Weighted clusters for the transverse-field Ising antiferromagnet on the square-kagome lattice, J = (1, 1), h = 2

Spins 1/2 with Pauli matrices X, Y, Z sit on the infinite square-kagome lattice (corner-sharing triangles around squares and octagons). Its 2D cell has six sites (A1, A2, B1 to B4), and B2(0,1) is B2 shifted by (0,1) cells. Each cell's twelve bonds form two symmetry classes:
class 1, J₁ = 1: A1–B1, A1–B2(0,1), A1–B3, A1–B4(0,1), A2–B1(−1,0), A2–B2(−1,0), A2–B3, A2–B4 (making a connected net)
class 2, J₂ = 1: B1–B2, B1–B3, B2–B4, B3–B4 (making squares)
H = Σ J ZᵢZⱼ − h Σ Xᵢ counts each bond once, with h = 2. Bound the ground-state energy per site, e.

Bounds are rounded outwards (lower ones down, upper ones up). Gaps and percentages come from the printed numbers.

Let z₁, z₂ be the means of ⟨ZZ⟩ over each class and x(A), x(B) those of ⟨X⟩ over each letter's sites. Then e = (4/3)z₁ + (2/3)z₂ − (2/3)x(A) − (4/3)x(B). A site's X term anticommutes with its half of its bonds, of norm 2 at an A site and 2 at a B site. Their squares add, so e ≥ −(1/3)√(2² + 2²) − (2/3)√(2² + 2²) ≥ −2.8285.

Any state bounds e from above. These repeat a unit along the given cell vectors, perhaps with commuting or disjoint gates on top, so that interval arithmetic can evaluate them on the infinite lattice.
optimized unit | repeated by | e ≤
six unentangled spins | (1,0) (0,1) | −2 + 10⁻⁶
six spins with 12 commuting gates exp(−iθSᶻSᶻ), one a bond, in local axes | (1,0) (0,1) | −2.1861
one 12-site cluster | (1,1) (1,−1) | −2.1582
one 12-site cluster joined by two 4-site gates | (1,1) (1,−1) | −2.1957

For Anderson's cluster bound, spread one cell's total couplings, 8 for z₁, 4 for z₂, −4 for x(A) and −8 for x(B), over the matching terms in a cluster, to make an operator W. Averaged over its symmetry copies, ⟨W⟩ = 6e in the ground state, so e ≥ λ/6 for its lowest eigenvalue λ. The weights can be tuned, and other terms added with weights that cancel over equivalent places, since neither changes that average. These are six of 49 clusters tried with tuned weights, each the best trade-off of bound and simplicity in its size range, except III, picked as a weaker contrast:
I, B1 with its four neighbours: B1, B2, B3, A1, A2(1,0)
II, a class-1 bond with its five neighbours: A1, B1, B3, B2, A2(1,0), B2(0,1), B4(0,1)
III, a class-2 square with its four neighbours: B1, B2, B4, B3, A1, A2, A1(0,−1), A2(1,0)
IV, a triangle with its six neighbours: A1, B1, B3, B2, B4, A2, A2(1,0), B2(0,1), B4(0,1)
V, a triangle with its six neighbours and two further sites: A1, B1, B3, B2, B4, A2, A2(1,0), B2(0,1), B4(0,1), B1(−1,0), B3(1,0)
VI, A1 with its four neighbours and eight further sites: A1, B1, B3, B2(0,1), B4(0,1), B2, B4, B1(0,1), B3(0,1), A2, A2(1,0), A2(0,1), A2(1,1)

The table has certified lower bounds on e, with the number of free weights in brackets. The gap is from a row's best bound to the best trial state's energy, relative to that energy's magnitude, 2.1957.
cluster | sites | bonds by class | equal weights | tuned weights | added pair terms | added three-site terms | gap | seconds
I | 5 | 4+2 | −2.2786 | −2.2442 (2) | −2.2373 (4) | −2.2373 (6) | 1.9% | 0.1
II | 7 | 6+3 | −2.2685 | −2.2200 (12) | −2.2106 (35) | −2.2103 (115) | 0.66% | 2
III | 8 | 8+4 | −2.2321 | none free | none free | none free | 1.7% | <0.1
IV | 9 | 8+5 | −2.2624 | −2.2095 (9) | −2.2067 (27) | −2.2066 (112) | 0.50% | 8
V | 11 | 10+5 | −2.2863 | −2.2089 (11) | −2.2044 (46) | not run | 0.40% | 9
VI | 13 | 12+8 | −2.2547 | −2.2057 (6) | −2.2033 (20) | not run | 0.35% | 16
On VI, tuned weights close 83% of the gap from −2.2547 and added pair terms 4.1%. The 7 sites of II beat the 8 of III by 0.0218.

Number the sites of IV from 1 to 9. Each row's terms share its weight evenly.
for | terms | equal weight | mean in a ground state of that W | tuned weight
z₁ | 1–2, 1–3 | 2 | −0.257 | 4.04
z₁ | 1–8, 1–9 | 2 | −0.258 | 1.71
z₁ | 2–7, 3–6 | 2 | −0.244 | 1.71
z₁ | 4–7, 5–6 | 2 | −0.242 | 0.54
z₂ | 2–3 | 0.8 | −0.145 | 2
z₂ | 2–4, 3–5 | 1.6 | −0.158 | 1.72
z₂ | 4–5 | 0.8 | −0.319 | 0.03
z₂ | 8–9 | 0.8 | −0.125 | 0.25
x(A) | 1 | −4/3 | 0.844 | −3.83
x(A) | 6, 7 | −8/3 | 0.921 | −0.17
x(B) | 2, 3 | −8/3 | 0.886 | −7.59
x(B) | 4, 5 | −8/3 | 0.896 | −0.27
x(B) | 8, 9 | −8/3 | 0.942 | −0.14
Equal weights let z₂ be −0.319 on 4–5 but −0.125 on the equivalent 8–9. Tuning gives these two terms the weights 0.030 and 0.25, and both means become −0.188 in a mixture of the tuned W's lowest states. With these rounded weights, interval Cholesky factorization proves W ≥ −13.2570, so e ≥ −2.2095.

That optimum still tells apart operators that the lattice makes equivalent. Added terms equalize the set below, the best of up to four tried, using three of the 18 further free weights.
added terms | mean beforehand | weight
Y₁Y₂, Y₁Y₃ | 0.191 | −0.113
Y₁Y₈, Y₁Y₉ | 0.186 | −0.168
Y₃Y₆, Y₂Y₇ | 0.186 | 0.011
Y₅Y₆, Y₄Y₇ | 0.281 | 0.27
The 13 earlier weights are now 3.818, 1.403, 1.908, 0.871, 1.968, 1.879, 0, 0.153, −3.654, −0.346, −7.695, −0.332, 0.027. With this rounding, W ≥ −13.2417, so e ≥ −2.2070, a gain of 0.0025. The table's −2.2067 comes from a separate certificate, with all 27 free weights tuned to seven decimals.

The best lower bound is the table's entry for VI with added pair terms, whose certificate isn't printed. So −2.2033 ≤ e ≤ −2.1957, which is 0.1957 to 0.2033 below the unentangled state's −2. Diagonalizing 12 sites with periods (1,1) (1,−1) gives an uncertified −2.2036, which the lower bound rules out for the infinite lattice.
uncertified mean | optimum of cluster VI | best trial state | difference × coefficient in e
z₁ | −0.1806 | −0.1631 | 0.0233
z₂ | −0.1878 | −0.1979 | −0.0067
x(A) | 0.9197 | 0.9306 | −0.0073
x(B) | 0.9180 | 0.9196 | −0.0021
The last column adds up to 0.0072, which differs from cluster VI's gap of 0.0076 owing to rounding.

Retuning cluster V, without added terms, at other values of h gives these bounds, beside its uncertified means:
h | e ≥ | z₁ | z₂ | x(A) | x(B)
0.5 | −0.9655 | −0.31 | −0.31 | 0.68 | 0.69
1 | −1.3400 | −0.27 | −0.26 | 0.80 | 0.80
1.5 | −1.7607 | −0.23 | −0.22 | 0.87 | 0.87
2.5 | −2.6733 | −0.16 | −0.16 | 0.94 | 0.94
3 | −3.1478 | −0.14 | −0.14 | 0.96 | 0.96
4 | −4.1139 | −0.11 | −0.11 | 0.97 | 0.97
Used as a trial state at another h, the original ground state has energy e + (−(1/3)x(A) − (2/3)x(B))(h − 2), which can't be below that row's bound. Since e ≤ −2.1957, h = 3 gives (1/3)x(A) + (2/3)x(B) ≤ (−3.1478 + 2.1957)/(−1) ≤ 0.953 and h = 1.5 gives (1/3)x(A) + (2/3)x(B) ≥ (−1.7607 + 2.1957)/0.5 ≥ 0.870.